Two atoms in a one-dimensional trap with a point barrier

Atoms A and B of masses 1 and 3 move on a continuous line, each in a harmonic trap with ħ = ω = 1, at whose centre sits a fixed point barrier C. Pairs repel by gδ(x − x′), with g(AB) = 3, g(AC) = 5 and g(BC) = 2. E is the third level of odd parity.

Bounds are rounded outwards (lower ones down, upper ones up). Gaps come from the printed numbers.

In mass-scaled coordinates this is a plane oscillator, where a pair of reduced mass μ makes a δ line of strength γ = g√μ: 3√(3/4) = 2.5981 for AB, 5√1 = 5.0000 for AC and 2√3 = 3.4641 for BC. Each ordering fills a wedge of angle φ, with cos²φ = (3/4) × 1/1² = 3/4 (30.00°) for BAC, cos²φ = (3/4) × 3/3² = 1/4 (60.00°) for ABC and φ = 90° for ACB. Free levels are 2, 2, 4, 4, 4, 4, 6, 6, …, and hard cores on all three pairs give 3 + 180°/90.00° in ACB, so 4 ≤ E ≤ 5.

Weinstein weakens each line by letting it act on only n Hermite modes. With G their free resolvent, each negative eigenvalue of 1/γ + G(ε) is a level lifted above ε. One mode for each line lifts this level by less than 0.01.

Rayleigh–Ritz with polynomials in each wedge's polar coordinates gives upper bounds. Gaps are relative to the shift from 4, about 0.695.
n | trial functions | lower | upper | gap | time
1 | hard cores | 4.00 | 5.00 | 144% | 0.13 s
2 | hard cores | 4.69 | 5.00 | 45% | 0.15 s
4 | 60 | 4.69490 | 4.69512 | 0.032% | 0.20 s
8 | 126 | 4.6949398 | 4.6949454 | 0.00081% | 0.32 s
16 | 270 | 4.69494415 | 4.69494501 | 0.00012% | 0.73 s
So 4.69494415 ≤ E ≤ 4.69494501. Eight modes give 4.601 without AB (whose trial ⟨V⟩ is 0.006), 4.000 without AC (whose trial ⟨V⟩ is 0.065) and 4.096 without BC (whose trial ⟨V⟩ is 0.170).

The same methods enclose the other low levels of this symmetry.
level | free | bounds (lower at n = 8) | all cores hard
lowest | 2 | [2.750842, 2.750844] | 1 + 180°/90.00° ≈ 3.000 in ACB
second | 2 | [3.454494, 3.454560] | 1 + 180°/60.00° ≈ 4.000 in ABC
fourth | 4 | [4.711492, 4.711494] | 1 + 360°/90.00° ≈ 5.000 in ACB
fifth | 4 | [5.35057, 5.35083] | 3 + 180°/60.00° ≈ 6.000 in ABC
sixth | 4 | [5.572841, 5.572876] | 1 + 180°/30.00° ≈ 7.000 in BAC

Scaling all couplings:
g(AB), g(AC), g(BC) | lower at n = 16 | upper
0.3, 0.5, 0.2 | 4.1386528 | 4.1386529
1.5, 2.5, 1 | 4.5078991 | 4.5078997
6, 10, 4 | 4.8319764 | 4.8319771
30, 50, 20 | 4.9645674 | 4.9645677